A sum of squares for spinless fermions on a star with three arms

The c are fermion operators, and n = c†c. There are N particles. Enclose the lowest eigenvalue E₀ of
  (a) H = 4n₁n₂ + 4n₁n₃ − 2n₁n₄ − (3c†₁c₂ + 3c†₁c₃ + c†₁c₄ + h.c.); N = 2
  (b) H = 3n₁n₂ + 3n₁n₃ + 3n₁n₄ − (c†₁c₂ + c†₁c₃ + c†₁c₄ + h.c.); N = 2

Bounds are rounded outwards (lower ones down, upper ones up). Unless stated otherwise, percentages come from the rounded numbers as printed.

(a) The aim is to write the energy as a constant plus squares A†A, whose means cannot be negative. H is unchanged by complex conjugation and the site permutation (2 3). Average the ground state over the group that these generate, and write ≃ between operators that then have equal means. Then H ≃ −12c†₁c₂ − 2c†₁c₄ + 8n₁n₂ − 2n₁n₄. Take
  A₁ = 5c†₁ + 3n₁c†₂ + 3n₁c†₃
    A₁†A₁ = 25 − 7n₁ − 9n₁n₂ − 9n₁n₃ − (15c†₁c₂ + 15c†₁c₃ + 9n₁c†₂c₃ + h.c.) ≃ 25 − 7n₁ − 60c†₁c₂ − 18n₁n₂ − 18n₁c†₂c₃
  A₂ = 1 − n₁ − 2c†₄c₁ (a G condition, as squares of one-body operators are called)
    A₂†A₂ = 1 + 3n₁ − 4n₁n₄ − (2c†₁c₄ + h.c.) ≃ 1 + 3n₁ − 4c†₁c₄ − 4n₁n₄
  A₃ = c₂c₁ + 3c₃c₁ (a D condition, as squares of pairs cc are called)
    A₃†A₃ = n₁n₂ + 9n₁n₃ + (3n₁c†₂c₃ + h.c.) ≃ 10n₁n₂ + 6n₁c†₂c₃
Let W = 2A₁†A₁ + 5A₂†A₂ + 6A₃†A₃, and compare it with the energy term by term:
operator | coefficient in W | in 10H
c†₁c₂ | 2·(−60) = −120 | −120
c†₁c₄ | 5·(−4) = −20 | −20
n₁n₂ | 2·(−18) + 6·10 = 24 | 80
n₁n₄ | 5·(−4) = −20 | −20
n₁ | 2·(−7) + 5·3 = 1 | 0
n₁c†₂c₃ | 2·(−18) + 6·6 = 0 | 0
1 | 2·25 + 5 = 55 | 0
So 10H ≃ W − 55 − n₁ + 56n₁n₂. As ⟨W⟩ ≥ 0 and products of n's have means in [0, 1] and the other terms in [−½, ½], E₀ ≥ (−55 − 1)/10 = −28/5 = −5.6.

For an upper bound, take the state (unnormalized; a ket lists its sites' occupations, and its own creation operators stand in the order of those sites):
  7|1001⟩ + 4|0101⟩ + 4|0011⟩ on sites 1, 2, 3 and 4, with ⟨c†₁c₂⟩ = ⟨c†₁c₃⟩ = 28/81, ⟨c†₁c₄⟩ = ⟨n₁n₂⟩ = ⟨n₁n₃⟩ = 0, ⟨n₁n₄⟩ = 49/81
This gives −12·(28/81) = −112/27 from the hopping and −2·(49/81) = −98/81 from the interaction. So ⟨H⟩ = −434/81 ≤ −5.3580.

Hence −5.6 ≤ E₀ ≤ −5.3580, a gap of 5.8% of the energy that the trial state gains by hopping (4.148). Numerically (uncertified) E₀ ≈ −5.4002, so the lower bound has 83% of the slack. Of the unrounded lower bound's slack in the ground state, in shares rounded to add up, the squares in turn hold 3%, 60%, 11%, and the leftover terms 26%.

(b) H is unchanged by complex conjugation and the site permutations (2 3 4) and (2 3). Average the ground state over the group that these generate, and write ≃ between operators that then have equal means. Then H ≃ −6c†₁c₂ + 9n₁n₂. Take
  A₁ = n₁c₂ + n₁c₃ + n₁c₄
    A₁†A₁ = n₁n₂ + n₁n₃ + n₁n₄ + (n₁c†₂c₃ + n₁c†₂c₄ + n₁c†₃c₄ + h.c.) ≃ 3n₁n₂ + 6n₁c†₂c₃
  A₂ = 5c†₁ + c†₂ + c†₃ + c†₄ − n₁c†₂ + 2n₁c†₃ + 2n₁c†₄ − 4n₂c†₁
    A₂†A₂ = 28 − 10n₁ − 25n₂ − n₃ − n₄ + 25n₁n₂ − 8n₁n₃ − 8n₁n₄ − (15c†₁c₃ + 15c†₁c₄ + c†₂c₃ + c†₂c₄ + c†₃c₄ − n₁c†₂c₃ − n₁c†₂c₄ + 8n₁c†₃c₄ − 12n₂c†₁c₃ − 12n₂c†₁c₄ + h.c.) ≃ 28 − 10n₁ − 27n₂ − 60c†₁c₂ − 6c†₂c₃ + 9n₁n₂ − 12n₁c†₂c₃ + 48n₂c†₁c₃
  A₃ = n₁ − c†₁c₃ − c†₁c₄ + 4n₁n₂
    A₃†A₃ = n₁ + n₃ + n₄ + 24n₁n₂ − n₁n₃ − n₁n₄ − (c†₁c₃ + c†₁c₄ − c†₃c₄ + n₁c†₃c₄ + 4n₂c†₁c₃ + 4n₂c†₁c₄ + h.c.) ≃ n₁ + 2n₂ − 4c†₁c₂ + 2c†₂c₃ + 22n₁n₂ − 2n₁c†₂c₃ − 16n₂c†₁c₃
  (Σn − 2) ≃ −2 + n₁ + 3n₂, whose mean is 0
Let W = 3A₁†A₁ + A₂†A₂ + 3A₃†A₃ + 7(Σn − 2):
operator | in W | in 12H
c†₁c₂ | −60 + 3·(−4) = −72 | −72
n₁n₂ | 3·3 + 9 + 3·22 = 84 | 108
n₁c†₂c₃ | 3·6 − 12 + 3·(−2) = 0 | 0
n₁ | −10 + 3 + 7 = 0 | 0
n₂ | −27 + 3·2 + 7·3 = 0 | 0
c†₂c₃ | −6 + 3·2 = 0 | 0
n₂c†₁c₃ | 48 + 3·(−16) = 0 | 0
1 | 28 + 7·(−2) = 14 | 0
So 12H ≃ W − 14 + 24n₁n₂. Thus E₀ ≥ −7/6 ≥ −1.1667.

For an upper bound, fill the orthogonal orbitals (−1, −3, 4, −4) and (1, 1, 2, 1). Then γᵢⱼ = ⟨c†ᵢcⱼ⟩ is the sum of vᵢvⱼ/|v|² over the orbitals v, so γ₁₁ = 1/6, γ₂₂ = 5/14, γ₃₃ = 20/21, γ₄₄ = 11/21, γ₁₂ = 3/14, γ₁₃ = 4/21, γ₁₄ = 5/21. By Wick's theorem, ⟨nᵢnⱼ⟩ = γᵢᵢγⱼⱼ − γᵢⱼ², so ⟨n₁n₂⟩ = 2/147, ⟨n₁n₃⟩ = 6/49, ⟨n₁n₄⟩ = 3/98. This gives −2·(3/14) − 2·(4/21) − 2·(5/21) = −9/7 from the hopping and 3·(2/147) + 3·(6/49) + 3·(3/98) = 1/2 from the interaction. So ⟨H⟩ = −11/14 ≤ −0.7857.

Hence −1.1667 ≤ E₀ ≤ −0.7857, a gap of 30% of the energy that the trial state gains by hopping (1.286). Numerically E₀ ≈ −0.7913, so the lower bound has 99% of the slack. The squares hold 0%, 48%, 21%, and the leftover terms 31%.